Ground-state bootstrap of an anharmonic well in a magnetic field

A spinless particle of unit mass and charge moves in ℝ², with ħ = 1, in a uniform field B = 2 across the plane. H = ½(p − A)² + V, with A = ½B(−y, x) and
  V = 0.5(x² + y²) − (x² + y²)² + 0.5(x² + y²)³ + 0.5x.
Bound the ground energy E₀ on both sides.

Bounds, including those on V and trial energies, are rounded outwards (lower ones down, upper ones up). Widths, growth factors and percentages come from the printed numbers, and keep two significant digits.

Expanded,
  H = 0.5p_x² + 0.5p_y² − xp_y + yp_x + 0.5x⁶ + 1.5x⁴y² + 1.5x²y⁴ + 0.5y⁶ − x⁴ − 2x²y² − y⁴ + x² + y² + 0.5x.
Means are averaged over the symmetry y → −y with complex conjugation. The equations of motion are
  i[H, x] = p_x + y
  i[H, y] = p_y − x
  i[H, p_x] = p_y − 3x⁵ − 6x³y² − 3xy⁴ + 4x³ + 4xy² − 2x − 0.5
  i[H, p_y] = −p_x − 3x⁴y − 6x²y³ − 3y⁵ + 4x²y + 4y³ − 2y
and stationarity gives
  O = y: ⟨p_y⟩ − ⟨x⟩ = 0
  O = p_x: ⟨p_y⟩ − 3⟨x⁵⟩ − 6⟨x³y²⟩ − 3⟨xy⁴⟩ + 4⟨x³⟩ + 4⟨xy²⟩ − 2⟨x⟩ − 0.5 = 0
  O = xy: ⟨xp_y⟩ + ⟨yp_x⟩ − ⟨x²⟩ + ⟨y²⟩ = 0
  O = xp_x: ⟨p_x²⟩ + ⟨xp_y⟩ + ⟨yp_x⟩ − 3⟨x⁶⟩ − 6⟨x⁴y²⟩ − 3⟨x²y⁴⟩ + 4⟨x⁴⟩ + 4⟨x²y²⟩ − 2⟨x²⟩ − 0.5⟨x⟩ = 0
  O = yp_y: ⟨p_y²⟩ − ⟨xp_y⟩ − ⟨yp_x⟩ − 3⟨x⁴y²⟩ − 6⟨x²y⁴⟩ − 3⟨y⁶⟩ + 4⟨x²y²⟩ + 4⟨y⁴⟩ − 2⟨y²⟩ = 0
No operator lowers the ground energy, so ⟨O†[H, O]⟩ ≥ 0:
  O = x − iy: −⟨xp_y⟩ + ⟨yp_x⟩ + ⟨x²⟩ + ⟨y²⟩ + 1 ≥ 0
  O = p_x + ip_y: −⟨p_x²⟩ − ⟨p_y²⟩ + 3⟨x⁵p_y⟩ − 3⟨x⁴yp_x⟩ + 6⟨x³y²p_y⟩ − 6⟨x²y³p_x⟩ + 3⟨xy⁴p_y⟩ − 3⟨y⁵p_x⟩ − 4⟨x³p_y⟩ + 4⟨x²yp_x⟩ − 4⟨xy²p_y⟩ + 4⟨y³p_x⟩ + 2⟨xp_y⟩ − 2⟨yp_x⟩ + 0.5⟨p_y⟩ + 9⟨x⁴⟩ + 18⟨x²y²⟩ + 9⟨y⁴⟩ − 8⟨x²⟩ − 8⟨y²⟩ + 2 ≥ 0
  O = p_x − ip_y: ⟨p_x²⟩ + ⟨p_y²⟩ − 3⟨x⁵p_y⟩ + 3⟨x⁴yp_x⟩ − 6⟨x³y²p_y⟩ + 6⟨x²y³p_x⟩ − 3⟨xy⁴p_y⟩ + 3⟨y⁵p_x⟩ + 4⟨x³p_y⟩ − 4⟨x²yp_x⟩ + 4⟨xy²p_y⟩ − 4⟨y³p_x⟩ − 2⟨xp_y⟩ + 2⟨yp_x⟩ − 0.5⟨p_y⟩ + 9⟨x⁴⟩ + 18⟨x²y²⟩ + 9⟨y⁴⟩ − 8⟨x²⟩ − 8⟨y²⟩ + 2 ≥ 0
  O = p_x − ix: −⟨p_x²⟩ + ⟨xp_y⟩ − ⟨yp_x⟩ − 3⟨x⁶⟩ − 6⟨x⁴y²⟩ − 3⟨x²y⁴⟩ + 11.5⟨x⁴⟩ + 13⟨x²y²⟩ + 1.5⟨y⁴⟩ − 8⟨x²⟩ − 2⟨y²⟩ − 0.5⟨x⟩ + 1.5 ≥ 0
  O = p_y − iy: −⟨p_y²⟩ + ⟨xp_y⟩ − ⟨yp_x⟩ − 3⟨x⁴y²⟩ − 6⟨x²y⁴⟩ − 3⟨y⁶⟩ + 1.5⟨x⁴⟩ + 13⟨x²y²⟩ + 11.5⟨y⁴⟩ − 2⟨x²⟩ − 8⟨y²⟩ + 1.5 ≥ 0
Products of x and p are Weyl-ordered.

The lowest Landau level and V ≥ −0.525, which a sum of squares proves, give E₀ ≥ 0.475. With mixed moments, H equals 0.94 + v†Gv, where the positive pivots of G's Gaussian elimination show that it is a sum of squares:
  v = (p_y, ip_x, iy³, ix²y, x³, iy, x, 1), G = [0.5, −0.32, −0.214, −0.273, 0, −0.443, −0.5, 0; −0.32, 0.5, 0, 0, 0.126, 0.5, 0.607, 0.159; −0.214, 0, 0.5, 0.75, −0.059, −0.5, 0.082, −0.0735; −0.273, 0, 0.75, 1.5, −0.075, −1, 0.104, −0.094; 0, 0.126, −0.059, −0.075, 0.5, 0.093, −0.5, 0; −0.443, 0.5, −0.5, −1, 0.093, 1.642, 0.653, 0.116; −0.5, 0.607, 0.082, 0.104, −0.5, 0.653, 1.651, 0.25; 0, 0.159, −0.0735, −0.094, 0, 0.116, 0.25, 0.11], pivots ≈ 0.50, 0.30, 0.34, 0.36, 0.45, 0.0042, 0.0034, 0.014
So E₀ ≥ 0.94.

By themselves, squares O†O with O above weight 3 add nothing, since their leading terms can't cancel. They count in the rows that impose both ⟨O†O⟩ ≥ 0 and ⟨O†[H, O]⟩ ≥ 0. The weights are 1 for x and y and 3 for each momentum. The table has the least and greatest ⟨H⟩ that the constraints allow, for all O up to a weight, from exactly checked semidefinite duals. The width between them is relative to E₀ − min V ≈ 1.73.

constraints | free moments | lower | upper | width | seconds
squares only | 27 | 1.02 | none | — | 0.03
both, weight 3 | 27 | 1.02 | 1.85 | 0.48 | 0.05
both, weight 4 | 48 | 1.163 | 1.298 | 0.078 | 0.2
both, weight 5 | 76 | 1.2075 | 1.2144 | 0.0040 | 1
both, weight 6 | 106 | 1.208761 | 1.20899 | 1.3×10⁻⁴ | 5
both, weight 7 | 148 | 1.20882024 | 1.20882041 | 9.8×10⁻⁸ | 13

A trial state with 46 oscillator states a mode gives E₀ ≤ 1.20882030. With constraints left out at weight 5, each bound's distance from the opposite end of the best interval, [1.20882024, 1.20882030], grows by the factor in brackets:

restriction | lower | upper
momenta appear in no product | 1.157 (×39) | 1.82 (×110)
no O above weight 3 mixes variables | 1.158 (×38) | 1.47 (×47)
⟨O†[H, O]⟩ ≥ 0 only to weight 4, stationarity kept | 1.2067 (×1.6) | 1.248 (×7.0)
⟨O†O⟩ only to weight 4 | 1.185 (×18) | 1.284 (×13)

With ⟨H⟩ at most the trial state's energy, the constraints bound other means, beside uncertified values.

mean of | certified at weight 5 | an optimum with squares only
L = xp_y − yp_x | [0.0962, 0.1029] | 0.12
x² + y² | [0.6905, 0.6975] | 0.74
x | [−0.3137, −0.3066] | −0.34
x² − y² | [0.0704, 0.0763] | 0.074
(x² + y²)² | [0.827, 0.839] | 1.08

The trial states (x + iy)ᵐ exp(−(x² + y²)/4v) have energies
  m = 0: 0.25/v + 2v − 8v² + 24v³ ≤ 1.353 at v = 0.28
  m = 1: 0.5/v − 1 + 4v − 24v² + 96v³ ≤ 1.989 at v = 0.24
At B = 0, weight 5 and a trial state put the ground energy in [0.8863, 0.8891], so the diamagnetic shift is in [0.31972, 0.32253]. Keeping the zero-field state adds B²⟨x² + y²⟩/8 ≈ 0.3768, which is 17% above the shift's upper bound. In other fields, at weight 5:

B | E₀ | ⟨xp_y − yp_x⟩
1 | [0.9713, 0.9809] | [0.0349, 0.0421]
3 | [1.5503, 1.5552] | [0.224, 0.238]
4 | [1.9533, 1.9568] | [0.460, 0.474]